The dipole moment μ_y of HNCl⁻ from density matrices under an energy cap

HNCl⁻ lies in the yz plane, with z pointing from N to Cl and H on the +y side. It has N–H = 1.05 Å, N–Cl = 1.90 Å and ∠HNCl = 95°. Ĥ is the Coulomb Hamiltonian of 12 electrons (14 more are frozen) in 8 orbitals: 7a′² 8a′² 2a″² 9a′² 10a′² 3a″² of Hartree–Fock (RHF) in aug-cc-pVDZ, and the 2 virtual combinations closest to the STO-3G space. Its rounded integrals define a finite-basis problem, not the continuum one. Energies are in mEh, with totals counted from E(RHF) = −514.467 Eh. The Fock levels are 7a′ −715, 8a′ −316 (50% on N), 2a″ −245 (79% on Cl), 9a′ −235 (75% on Cl), 10a′ −177 (62% on Cl), 3a″ −108 (77% on N), 11a′ 500 (71% on N) and 12a′ 826 (55% on H). Percentages are uncertified weights of orbitals on atoms and, below, of vectors in excitations i → a of the RHF determinant (only the largest are listed).

ψ is the lowest of 184 ¹A′ states (in Cs), and A is the dipole moment μ_y, Σqy over all charges q, about the centre of nuclear charge (in D). Operators are projected on these states. Enclose ⟨A⟩ in ψ by semidefinite programs over the 616 elements of the one- and two-electron density matrices, given the electron number N, the spin S and an upper bound U on the energy. Bounds are rounded outwards. Widths are taken from the printed bounds; other table entries, intermediate steps and diagnostics use unrounded values.

The one-electron matrix of A has the rounded eigenvalues −5.24, −1.87, −0.05, −0.01, 0.19, 0.21, 0.92, 2.41, and the frozen electrons add 1.93. Filling the unrounded ones from either end with 6 pairs gives A₋ = −11.7 ≤ A ≤ A₊ = 9.3. Shell by shell, RHF gives 1.9296 (frozen electrons) − 2×0.5686 (7a′) − 2×0.4967 (8a′) + 2×0.1344 (2a″) + 2×0.4261 (9a′) + 2×0.1293 (10a′) + 2×0.0442 (3a″) ≈ 1.267. Every state has ⟨O†O⟩ ≥ 0 for O ~ aa (D), a†a† (Q) and a†a (G), and ⟨O†O + OO†⟩ ≥ 0 for aaa (T1). For O ~ a†a that keep its spin and spatial symmetry, the eigenstate ψ also obeys 16 Brillouin equations ⟨[Ĥ, O]⟩ = 0 (B) and, being the lowest, stability, ⟨[O†, [Ĥ, O]]⟩ ≥ 0 (St). So ⟨A⟩ lies between the extremes of A over all density matrices that pass these tests and have ⟨Ĥ⟩ ≤ U; no gap is needed. With U = −41.59, from full CI, verified dual solutions give these intervals, whose widths are in units of 0.165, the distance from RHF's 1.267 to the uncertified true 1.102:
conditions | largest block | seconds | energy ≥ | ⟨A⟩ | width
D and occupations ≤ 2 | 24 | 0.35 | −7679 | [−11.7, 9.3] | 130
DQ | 24 | 0.68 | −94 | [−0.8, 2.6] | 21
DQG | 40 | 1.5 | −43.3 | [0.77, 1.42] | 3.9
DQG + B | 40 | 0.93 | −43.3 | [1.03, 1.16] | 0.79
DQG + T1 | 94 | 2.7 | −42.55 | [0.85, 1.34] | 3.0
DQG + T1 + B | 94 | 2.3 | −42.55 | [1.046, 1.142] | 0.58

B removes 80% of the DQG width. It cannot raise the energy bound, since the relaxed set is closed under orbital rotations. T1 takes the distance from that bound to U from 1.71 to 0.96, for which a square-root law predicts a width of 0.65×√(0.96/1.71) ≈ 0.49; it is 0.49. Keeping occupations between 0 and 2, DQG + B gives [1.01, 1.18] without D, [0.67, 1.27] without Q and [0.40, 1.29] without G.

On states of this N and S, with the squares O†O sorted by O's spin, the DQG certificates read, with rounded multipliers, A − 0.77 ⪰ 0.0968(U − Ĥ) + squares, whose mean in ψ includes 67% from singlet G, 10% from singlet Q and 9.9% from triplet Q; and 1.42 − A ⪰ 0.0928(U − Ĥ) + squares, whose mean in ψ includes 66% from singlet G, 11% from triplet G and 10% from singlet Q. DQG's extreme one-electron density matrices (uncertified) differ most in:
element | of A | at the minimum | in ψ | at the maximum
8a′–12a′ | 2.22 | −0.064 | −0.017 | 0.030
10a′–12a′ | 1.26 | −0.049 | −0.016 | 0.017
8a′–11a′ | 0.2 | −0.049 | −0.034 | −0.021
10a′–11a′ | 0.18 | −0.016 | −0.004 | 0.008
The minimum has |⟨[Ĥ, O]⟩| = 93 for the rotation of 8a′ into 12a′, and a violated doublet T1 condition, led by a(8a′) a(8a′) a(12a′). The maximum has |⟨[Ĥ, O]⟩| = 92 for the rotation of 8a′ into 12a′, and a violated doublet T1 condition, led by a(8a′) a(8a′) a(12a′).

Looser caps give these intervals, beside the extremes over genuine states under the same cap:
cap U | all ¹A′ states (uncertified) | DQG | DQG + B | DQG + B + St
none | – | [−11.7, 9.3] | [−7.5, 3.0] | [−5.4, 2.0]
0 (RHF) | [−0.6, 2.6] | [−0.6, 2.7] | [0.64, 1.35] | [0.64, 1.34]
−40.4 (CISD) | [0.83, 1.37] | [0.67, 1.52] | [1.01, 1.18] | [1.01, 1.18]
−41.59 (full CI) | [1.086, 1.118] | [0.77, 1.42] | [1.03, 1.16] | [1.03, 1.16]

Under the RHF and CISD caps, DQG + B gives a narrower interval than perfect knowledge of which density matrices belong to states would. With no cap, B and St leave 35% of DQG's interval, and B alone 50%. The RHF value, 1.26696, is first excluded by DQG + B, and DQG + T1 + B proves that correlation in this space lowers ⟨A⟩ by 0.124 to 0.221 D. ⟨A⟩ is positive, as DQG is the first to prove.